Ternary alloy on the trillium lattice: how to share the energy among clusters

The infinite trillium lattice has sites (2,1,−1), (0,0,0), (−1,2,1), (1,−1,2), repeated with periods (4,0,0), (0,4,0) and (0,0,4), with metric R² = x² + y² + z². Each site holds an atom X, Y or Z. An X or Y has the energy −μ, and a pair of them has V, labelled by its symmetry class and species. Z has no energy.

class | R² | example | pairs per site
1 | 6 | (2,1,−1) to (0,0,0) | 3

Bound the ground-state energy per site, E₀, for (V₁_XX, V₁_YY, V₁_XY, μ_X, μ_Y) = (6, 6, −3, 5, 1), (3, 3, −3, 7, 1) and (3, 3, 1, 3, 7).

With θ and P the fractions of sites and of ordered pairs that hold those species, the energy per site is E = 3V₁_XX P₁_XX + 3V₁_YY P₁_YY + 6V₁_XY P₁_XY − μ_X θ_X − μ_Y θ_Y. If a cluster's energy ε averages to E over its symmetry images, then E₀ ≥ min ε. Equal shares divide each coefficient by the number of such terms in the cluster. Optimized shares, from a linear program, move weight between terms that are congruent under the lattice's symmetries. Consistent marginals also allow differences of congruent products that are not in H, which average to zero too. Every bound is checked exactly on all states. The clusters need not be nested, and a site's letter also stands for its value.

sites | cluster | terms in θ_X, θ_Y, P₁_XX, P₁_YY, P₁_XY | states up to symmetry
3 | a (−2,1,−1), b (0,0,0), c (−1,2,1) | 3, 3, 3, 3, 6 | 10
4 | a (2,1,−1), b (0,0,0), c (−1,2,1), d (1,−1,2) | 4, 4, 3, 3, 6 | 33
6 | a (4,0,−4), b (3,−2,−3), c (5,−1,−2), d (0,4,0), e (−1,2,1), f (1,3,2) | 6, 6, 6, 6, 12 | 138
7 | a (1,−1,−2), b (−2,1,−1), c (2,1,−1), d (0,0,0), e (−1,−2,1), f (−1,2,1), g (1,−1,2) | 7, 7, 9, 9, 18 | 414

The 3-site cluster can be checked by hand. The table below lists its states up to symmetry, with their sums of the terms in θ_X, θ_Y, P₁_XX, P₁_YY, P₁_XY, and their energies.
For (6, 6, −3, 5, 1), equal shares for (θ_X, θ_Y, P₁_XX, P₁_YY, P₁_XY) are (−5/3, −1/3, 6, 6, −3), which gives ε₁ ≥ −5.
For (3, 3, −3, 7, 1), equal shares are (−7/3, −1/3, 3, 3, −3), which gives ε₂ ≥ −8.
For (3, 3, 1, 3, 7), equal shares are (−1, −7/3, 3, 3, 1), which gives ε₃ ≥ −7/3.

abc | sums of its terms | 3ε₁ | 3ε₂ | 3ε₃
ZZZ | 0, 0, 0, 0, 0 | 0 | 0 | 0
ZZX | 1, 0, 0, 0, 0 | −5 | −7 | −3
ZZY | 0, 1, 0, 0, 0 | −1 | −1 | −7
ZXX | 2, 0, 1, 0, 0 | 8 | −5 | 3
ZXY | 1, 1, 0, 0, 1 | −15 | −17 | −7
ZYY | 0, 2, 0, 1, 0 | 16 | 7 | −5
XXX | 3, 0, 3, 0, 0 | 39 | 6 | 18
XXY | 2, 1, 1, 0, 2 | −11 | −24 | 2
XYY | 1, 2, 0, 1, 2 | −7 | −18 | −2
YYY | 0, 3, 0, 3, 0 | 51 | 24 | 6

For (6, 6, −3, 5, 1), take species Y where z ≡ 0 mod 3; species X for 2; otherwise species Z (12-site cell). Its moments (θ_X, θ_Y, P₁_XX, P₁_YY, P₁_XY) are (1/3, 1/3, 0, 0, 1/6), so E₀ ≤ −5. The table gives a lowest state of each cluster under equal shares, and its lower bounds. Gaps, in brackets, are relative to the ordering energy (a uniformly random configuration’s energy minus this one’s), 5. Consistent marginals gain nothing over optimized shares on these clusters. An entry “same” repeats the bound to its left.

sites | lowest state | equal | optimized
3 | ZXY | −5 | same
4 | XYXX | −13 (160%) | −12 (140%)
6 | ZXYZXY | −5 | same
7 | XXYZXYY | −39/7 (11%) | −5

So E₀ = −5. On 4 sites equal shares pick XYXX, which, averaged over the cluster's symmetries, gives ⟨aˣbʸ⟩ = 1 but ⟨aʸbˣ⟩ = 0 (aˣ is 1 if a holds X, and otherwise 0), although these are congruent.

For (3, 3, −3, 7, 1), take species Y where z ≡ 0 mod 3; otherwise species X (12-site cell). Its moments are (2/3, 1/3, 1/3, 0, 1/3), so E₀ ≤ −8. Gaps, in brackets, are relative to the ordering energy, −8/3 + 8 = 16/3. Consistent marginals gain nothing over optimized shares on these clusters.

sites | lowest state | equal | optimized
3 | XXY | −8 | same
4 | XYXX | −29/2 (122%) | −13 (94%)
6 | XXYXXY | −8 | same
7 | XXXYXXX | −64/7 (21%) | −8

So E₀ = −8.

For (3, 3, 1, 3, 7), take the structure found for (6, 6, −3, 5, 1). Its moments are (1/3, 1/3, 0, 0, 1/6), so E₀ ≤ −7/3. Gaps, in brackets, are relative to the ordering energy, −2/3 + 7/3 = 5/3. Consistent marginals gain nothing over optimized shares on these clusters.

sites | lowest state | equal | optimized
3 | ZZY | −7/3 | same
4 | YZYY | −21/4 (175%) | −7/2 (70%)
6 | ZZYZZY | −7/3 | same
7 | XXYZXYY | −23/7 (57%) | −7/3

So E₀ = −7/3. On 4 sites equal shares pick YZYY, which gives ⟨bʸ⟩ = 0 but ⟨aʸ⟩ = 1.

The linear programs for the two largest clusters took 0.06 s on 6 sites and 0.1 s on 7 sites.